Ising three-leg ladder, with J₁, J₂, J₃, J₄, J₅ and h

Each cell of an infinite three-leg ladder has spins a, b and c, each ±1. A prime marks a spin of the previous cell. The energy is the sum over cells of w = J₁(ab + bc) + J₂(aa′ + cc′) + J₃bb′ + J₄(ab′ + bc′) + J₅(aba′b′ + bcb′c′) − h(a + b + c). Bound the least energy per cell, E₀, over all sequences, for (J₁, J₂, J₃, J₄, J₅, h) = (−2, 1, 1, 2, 2, 2), (1, 1, 2, 2, 2, 1) and (1, 2, 2, −1, 1, 4).

A sequence is a walk v → v′ on 8 states, the last cell, and w(x) is the cost of appending x. For any function u, u(v′) − u(v) telescopes, so E₀ ≥ min [w + u(v′) − u(v)] over all steps. Any cycle's mean cost is an upper bound, and the best u reaches the minimum mean cycle.

For (−2, 1, 1, 2, 2, 2), no step is cheaper than appending +++ to +−−, so E₀ ≥ −4 − 1 − 4 − 6 = −15. Let fₖ(v) = min [w + fₖ₋₁(v′)], with f₀ = 0, be the least cost of k steps from v.

v | w(+++) | w(++−) | w(+−+) | w(+−−) | w(−++) | w(−+−) | w(−−+) | w(−−−) | f₁ | f₂ | f₃ | f₄
+++ | 1 | 3 | −1 | 1 | −1 | 1 | −3 | −1 | −3 | −14 | −25 | −30
++− | −9 | 5 | 5 | 3 | −11 | 3 | 3 | 1 | −11 | −16 | −27 | −38
+−+ | −13 | −3 | 5 | −1 | 1 | 11 | 3 | −3 | −13 | −16 | −27 | −38
+−− | −15 | −9 | 3 | 9 | −1 | 5 | 1 | 7 | −15 | −20 | −29 | −40
−++ | −5 | −3 | 1 | 3 | 5 | 7 | −5 | −3 | −5 | −16 | −27 | −32
−+− | −15 | −1 | 7 | 5 | −5 | 9 | 1 | −1 | −15 | −18 | −29 | −40
−−+ | −11 | −1 | −1 | −7 | −1 | 9 | 9 | 3 | −11 | −22 | −27 | −36
−−− | −13 | −7 | −3 | 3 | −3 | 3 | 7 | 13 | −13 | −18 | −27 | −38

Cutting the walk into free pieces of k steps gives E₀ ≥ min fₖ/k = −15, −11, −29/3, −10. Karp's algorithm finds the cycle (+++ −−+ +−−), which gives E₀ ≤ −25/3, leaving gaps of 31%, 13%, 6.3%, 7.8%. Gaps are relative to the full range of the energy per cell, from the minimum to the maximum mean cycle, 64/3. Take u = min [fₖ + (25/3)k] over k = 0 to 4. Then no excess Δ = w + u(v′) − u(v) + 25/3 is negative:

v | u | Δ(+++) | Δ(++−) | Δ(+−+) | Δ(+−−) | Δ(−++) | Δ(−+−) | Δ(−−+) | Δ(−−−)
+++ | 0 | 28/3 | 20/3 | 8/3 | 8/3 | 16/3 | 8/3 | 0 | 8/3
++− | −14/3 | 4 | 40/3 | 40/3 | 28/3 | 0 | 28/3 | 32/3 | 28/3
+−+ | −14/3 | 0 | 16/3 | 40/3 | 16/3 | 12 | 52/3 | 32/3 | 16/3
+−− | −20/3 | 0 | 4/3 | 40/3 | 52/3 | 12 | 40/3 | 32/3 | 52/3
−++ | −2 | 16/3 | 8/3 | 20/3 | 20/3 | 40/3 | 32/3 | 0 | 8/3
−+− | −20/3 | 0 | 28/3 | 52/3 | 40/3 | 8 | 52/3 | 32/3 | 28/3
−−+ | −16/3 | 8/3 | 8 | 8 | 0 | 32/3 | 16 | 52/3 | 12
−−− | −14/3 | 0 | 4/3 | 16/3 | 28/3 | 8 | 28/3 | 44/3 | 64/3

Δ vanishes along +−− → +++ → −−+ → +−−, which repeats (+++ −−+ +−−), so E₀ = (2J₁ − 2J₂ − J₃ − 6J₄ − 2J₅ − h)/3 = −25/3. No other cycle ties. A cheapest fault, …(+++ −−+ +−−) ++− −++ −−+ +−− (+++ −−+ +−−)…, pays 4/3 on +−− → ++−. Now vary h ≥ 0 alone. As E₀ is concave, certificates at the crossings and limits (not shown) prove the whole table.

a ground state | E₀ | range
(++− −++ −−+ +−−) | −8 | 0 ≤ h ≤ 1
(+++ −−+ +−−) | (−23 − h)/3 | 1 ≤ h ≤ 14/5
(+++ +−+) | −3 − 2h | 14/5 ≤ h ≤ 10
(+++) | 7 − 3h | h ≥ 10

For (1, 1, 2, 2, 2, 1), no step is cheaper than appending −++ to ++−, so E₀ ≥ −2 + 2 − 4 − 4 − 1 = −9.

v | w(+++) | w(++−) | w(+−+) | w(+−−) | w(−++) | w(−+−) | w(−−+) | w(−−−) | f₁ | f₂ | f₃ | f₄
+++ | 11 | 5 | −7 | −1 | 1 | −5 | −5 | 1 | −7 | −12 | −21 | −30
++− | 1 | 7 | −1 | 1 | −9 | −3 | 1 | 3 | −9 | −16 | −23 | −32
+−+ | −5 | −3 | 1 | −1 | 1 | 3 | 3 | 1 | −5 | −12 | −19 | −26
+−− | −7 | −9 | −1 | 9 | −1 | −3 | 1 | 11 | −9 | −18 | −25 | −32
−++ | 5 | −1 | −5 | 1 | 7 | 1 | −7 | −1 | −7 | −14 | −23 | −32
−+− | −5 | 1 | 1 | 3 | −3 | 3 | −1 | 1 | −5 | −12 | −17 | −26
−−+ | −3 | −1 | −5 | −7 | −1 | 1 | 9 | 7 | −7 | −16 | −25 | −32
−−− | −5 | −7 | −7 | 3 | −3 | −5 | 7 | 17 | −7 | −16 | −23 | −30

So E₀ ≥ min fₖ/k = −9, −9, −25/3, −8. Karp's algorithm finds the cycle (++− −++ −−+ +−−), which gives E₀ ≤ −8, leaving gaps of 4.0%, 4.0%, 1.3%, 0. Gaps are relative to the full range, 25. Take u = min [fₖ + 8k] over k = 0 to 4. Then no excess Δ = w + u(v′) − u(v) + 8 is negative:

v | u | Δ(+++) | Δ(++−) | Δ(+−+) | Δ(+−−) | Δ(−++) | Δ(−+−) | Δ(−−+) | Δ(−−−)
+++ | 0 | 19 | 12 | 1 | 5 | 9 | 3 | 2 | 9
++− | −1 | 10 | 15 | 8 | 8 | 0 | 6 | 9 | 12
+−+ | 0 | 3 | 4 | 9 | 5 | 9 | 11 | 10 | 9
+−− | −2 | 3 | 0 | 9 | 17 | 9 | 7 | 10 | 21
−++ | 0 | 13 | 6 | 3 | 7 | 15 | 9 | 0 | 7
−+− | 0 | 3 | 8 | 9 | 9 | 5 | 11 | 6 | 9
−−+ | −1 | 6 | 7 | 4 | 0 | 8 | 10 | 17 | 16
−−− | 0 | 3 | 0 | 1 | 9 | 5 | 3 | 14 | 25

Δ vanishes along +−− → ++− → −++ → −−+ → +−−, which repeats (++− −++ −−+ +−−), so E₀ = −2J₄ − 2J₅ = −8. No other cycle ties. A cheapest fault, …(++− −++ −−+ +−−) +++ −−+ +−− (++− −++ −−+ +−−)…, pays 3 on +−− → +++ and 2 on +++ → −−+, or 5 in all. Now vary h ≥ 0 alone.

a ground state | E₀ | range
(++− −++ −−+ +−−) | −8 | 0 ≤ h ≤ 2
(+++ +−+) | −4 − 2h | 2 ≤ h ≤ 18
(+++) | 14 − 3h | h ≥ 18

For (1, 2, 2, −1, 1, 4), no step is cheaper than appending +++ to −+−, so E₀ ≥ 2 − 4 + 2 − 2 − 12 = −14.

v | w(+++) | w(++−) | w(+−+) | w(+−−) | w(−++) | w(−+−) | w(−−+) | w(−−−) | f₁ | f₂ | f₃ | f₄
+++ | −4 | −4 | −6 | 2 | −2 | −2 | 4 | 12 | −6 | −16 | −24 | −34
++− | −8 | 4 | −10 | 2 | −6 | 6 | 0 | 12 | −10 | −20 | −28 | −38
+−+ | −10 | −6 | 4 | 8 | −8 | −4 | 6 | 10 | −10 | −18 | −28 | −38
+−− | −10 | −2 | −4 | 12 | −8 | 0 | −2 | 14 | −10 | −18 | −28 | −38
−++ | −10 | −10 | −8 | 0 | 4 | 4 | 6 | 14 | −10 | −20 | −30 | −38
−+− | −14 | −2 | −12 | 0 | 0 | 12 | 2 | 14 | −14 | −22 | −30 | −40
−−+ | −12 | −8 | −2 | 2 | −6 | −2 | 12 | 16 | −12 | −18 | −28 | −36
−−− | −12 | −4 | −10 | 6 | −6 | 2 | 4 | 20 | −12 | −20 | −28 | −38

So E₀ ≥ min fₖ/k = −14, −11, −10, −10. Karp's algorithm finds the cycle (++− +−+ −++), which gives E₀ ≤ −28/3, leaving gaps of 16%, 5.7%, 2.3%, 2.3%. Gaps are relative to the full range, 88/3. Take u = min [fₖ + (28/3)k] over k = 0 to 4. Then no excess Δ = w + u(v′) − u(v) + 28/3 is negative:

v | u | Δ(+++) | Δ(++−) | Δ(+−+) | Δ(+−−) | Δ(−++) | Δ(−+−) | Δ(−−+) | Δ(−−−)
+++ | 0 | 16/3 | 4 | 8/3 | 32/3 | 16/3 | 8/3 | 32/3 | 56/3
++− | −4/3 | 8/3 | 40/3 | 0 | 12 | 8/3 | 12 | 8 | 20
+−+ | −2/3 | 0 | 8/3 | 40/3 | 52/3 | 0 | 4/3 | 40/3 | 52/3
+−− | −2/3 | 0 | 20/3 | 16/3 | 64/3 | 0 | 16/3 | 16/3 | 64/3
−++ | −2 | 4/3 | 0 | 8/3 | 32/3 | 40/3 | 32/3 | 44/3 | 68/3
−+− | −14/3 | 0 | 32/3 | 4/3 | 40/3 | 12 | 64/3 | 40/3 | 76/3
−−+ | −8/3 | 0 | 8/3 | 28/3 | 40/3 | 4 | 16/3 | 64/3 | 76/3
−−− | −8/3 | 0 | 20/3 | 4/3 | 52/3 | 4 | 28/3 | 40/3 | 88/3

Δ vanishes along −++ → ++− → +−+ → −++, which repeats (++− +−+ −++), so E₀ = (6J₄ − 2J₁ − 2J₂ − J₃ − 2J₅ − 3h)/3 = −28/3. No other cycle ties. A cheapest fault, …(++− +−+ −++) ++− −++ (++− +−+ −++)…, pays 8/3 on ++− → −++. Now vary h ≥ 0 alone.

a ground state | E₀ | range
(+−+ −+−) | −8 | 0 ≤ h ≤ 8/3
(++− +−+ −++) | (−16 − 3h)/3 | 8/3 ≤ h ≤ 16/3
(+++ +−+) | −2h | 16/3 ≤ h ≤ 8
(+++) | 8 − 3h | h ≥ 8